Bounds on the spin states of a linear bridge between formally t₂g⁴ and t₂g⁵ ions

The cluster has eight orbitals and 13 electrons, with model parameters in eV:
- ions A and B: orbitals xz, yz and xy at ε = −9; U = 4, J = 0.6
- ligand L: orbitals x and y at ε = 0; no interaction
Each atom has Σ εᵢnᵢ + U Σ nᵢ↑nᵢ↓, plus Kanamori's (U − 5J/2)nᵢnⱼ − 2J Sᵢ·Sⱼ + J(c†ᵢ↑c†ᵢ↓cⱼ↓cⱼ↑ + h.c.) for each pair of its orbitals. The hopping −t Σσ (c†ᵢσ cⱼσ + h.c.) has t = 0.5 for A(xz)–L(x), A(yz)–L(y), B(xz)–L(x) and B(yz)–L(y).

E(S) is this finite model's lowest energy with total spin S, measured from −36.8 eV, the rounded minimum without hopping. Which spin is lowest, and how much of the Hilbert space does a proof need?

Bounds are rounded outwards (lower ones down, upper ones up, after a tiny safety margin that can shift even round values). Unless stated otherwise, differences and percentages come from the printed numbers, and those marked ≤ are rounded up.

Write n(s) for an atom with n electrons and spin s. The atomic multiplets used below are
- A and B: 3(1/2) at −18.6 and −17.4; 4(1) at −19.8; 4(0) at −18.6 and −16.8; 5(1/2) at −17; 6(0) at −12
- L: 0 for any filling

Sort the states of spin S into classes by the multiplet on each atom, merging classes that differ by a symmetry of the bond pattern. If a state's parts have lengths xₖ, then ⟨H⟩ ≥ Σ fₖxₖ² − 2Σ τₖₗxₖxₗ, where fₖ is class k's atomic energy and τₖₗ, for l < k, is the norm of the hopping between two classes. So this comparison matrix's lowest eigenvalue bounds E(S) from below. H also conserves the parity of the electron count in each of {A(xz), L(x), B(xz)}, {A(yz), L(y), B(yz)}, A(xy) and B(xy), so each parity sector can have its own matrix, and E(S) is at least the least of their bounds. Numerically a lowest state lies in (even, odd, even, even) for S = 1/2 and 3/2. There the matrix has 12 classes for S = 1/2 and four classes for S = 3/2.

class | A L B | f | τ to earlier rows, S = 1/2 | τ to earlier rows, S = 3/2 | x² at the bound, S = 3/2 | true weight
1 | 5(1/2) 4(0) 4(1) | 0 | – | – | 0.913 | 0.913
2 | 5(1/2) 4(0) 4(0) | 1.2 | – | no such state | – | –
3 | 5(1/2) 3(1/2) 5(1/2) | 2.8 | 0.791 to 1, 0.866 to 2 | 0.866 to 1 | 0.077 | 0.077
4 | 5(1/2) 4(0) 4(0) | 3 | 0.645 to 3 | no such state | – | –
5 | 6(0) 3(1/2) 4(1) | 5 | 0.500 to 1 | 0.500 to 1 | 0.009 | 0.009
6 | 6(0) 3(1/2) 4(0) | 6.2 | 0.500 to 2 | no such state | – | –
7 | 6(0) 4(0) 3(1/2) | 6.2 | 0.433 to 5, 0.559 to 6 | no such state | – | –
8 | 6(0) 4(0) 3(1/2) | 7.4 | 0.433 to 5, 0.382 to 6 | no such state | – | –
9 | 6(0) 2(0) 5(1/2) | 7.8 | 0.866 to 3, 0.750 to 5, 0.500 to 6 | no such state | – | –
10 | 6(0) 2(1) 5(1/2) | 7.8 | 0.791 to 3, 0.250 to 5, 0.661 to 6 | 0.866 to 3, 0.500 to 5 | 0.001 | 0.001
11 | 6(0) 3(1/2) 4(0) | 8 | 0.500 to 4, 0.408 to 8, 0.354 to 9, 0.354 to 10 | no such state | – | –
12 | 6(0) 1(1/2) 6(0) | 12.8 | 0.866 to 9, 0.866 to 10 | no such state | – | –

With their entries unrounded, the matrices' lowest eigenvalues are at least −0.3269 and −0.2999. Next, keep all states below a cut in f. Alone they give an upper bound. Keeping their coupling to the rest, whose own block is replaced by floors from its comparison matrix, gives a lower bound. For S = 3/2 the cuts keep 18, 36, 50 and 56 of 56 states. The last row is a verified diagonalization, and the others took 0.4 s in all.

method | E(1/2) | E(3/2)
classes by charge alone | ≥ −0.384 | ≥ −0.303
classes by multiplet | ≥ −0.329 | ≥ −0.303
classes by multiplet and parity | ≥ −0.327 | ≥ −0.300
cut at 1 eV | [−0.327, 0.001] | [−0.300, 0.001]
cut at 3 eV | [−0.310, −0.216] | [−0.300, −0.246]
cut at 6 eV | [−0.281, −0.261] | [−0.300, −0.289]
cut at 10 eV | [−0.276, −0.275] | [−0.300, −0.299]
all states | [−0.2757, −0.2756] | [−0.2999, −0.2998]

For S = 3/2 the multiplet bound in the sector shown is tight to 10⁻⁶ eV before rounding. The ground state is a quartet, and the doublet is 24.1 to 24.3 meV higher. Given its upper bound, the rows down to the cut at 6 eV already exclude the other spin shown. Comparing the bounds by multiplet and parity with each other would wrongly favour S = 1/2.

With every hopping scaled, the bound by multiplet and parity and a numerical eigenvector give these brackets.

factor | E(1/2) | E(3/2) | width/|E(3/2)|
0.25 | [−0.01731, −0.01708] | [−0.01979, −0.01978] | ≤0.06%
0.5 | [−0.0720, −0.0684] | [−0.07823, −0.07822] | ≤0.02%
1.5 | [−0.825, −0.624] | [−0.63553, −0.63552] | ≤0.01%
2 | [−1.533, −1.109] | [−1.05566, −1.05565] | ≤0.01%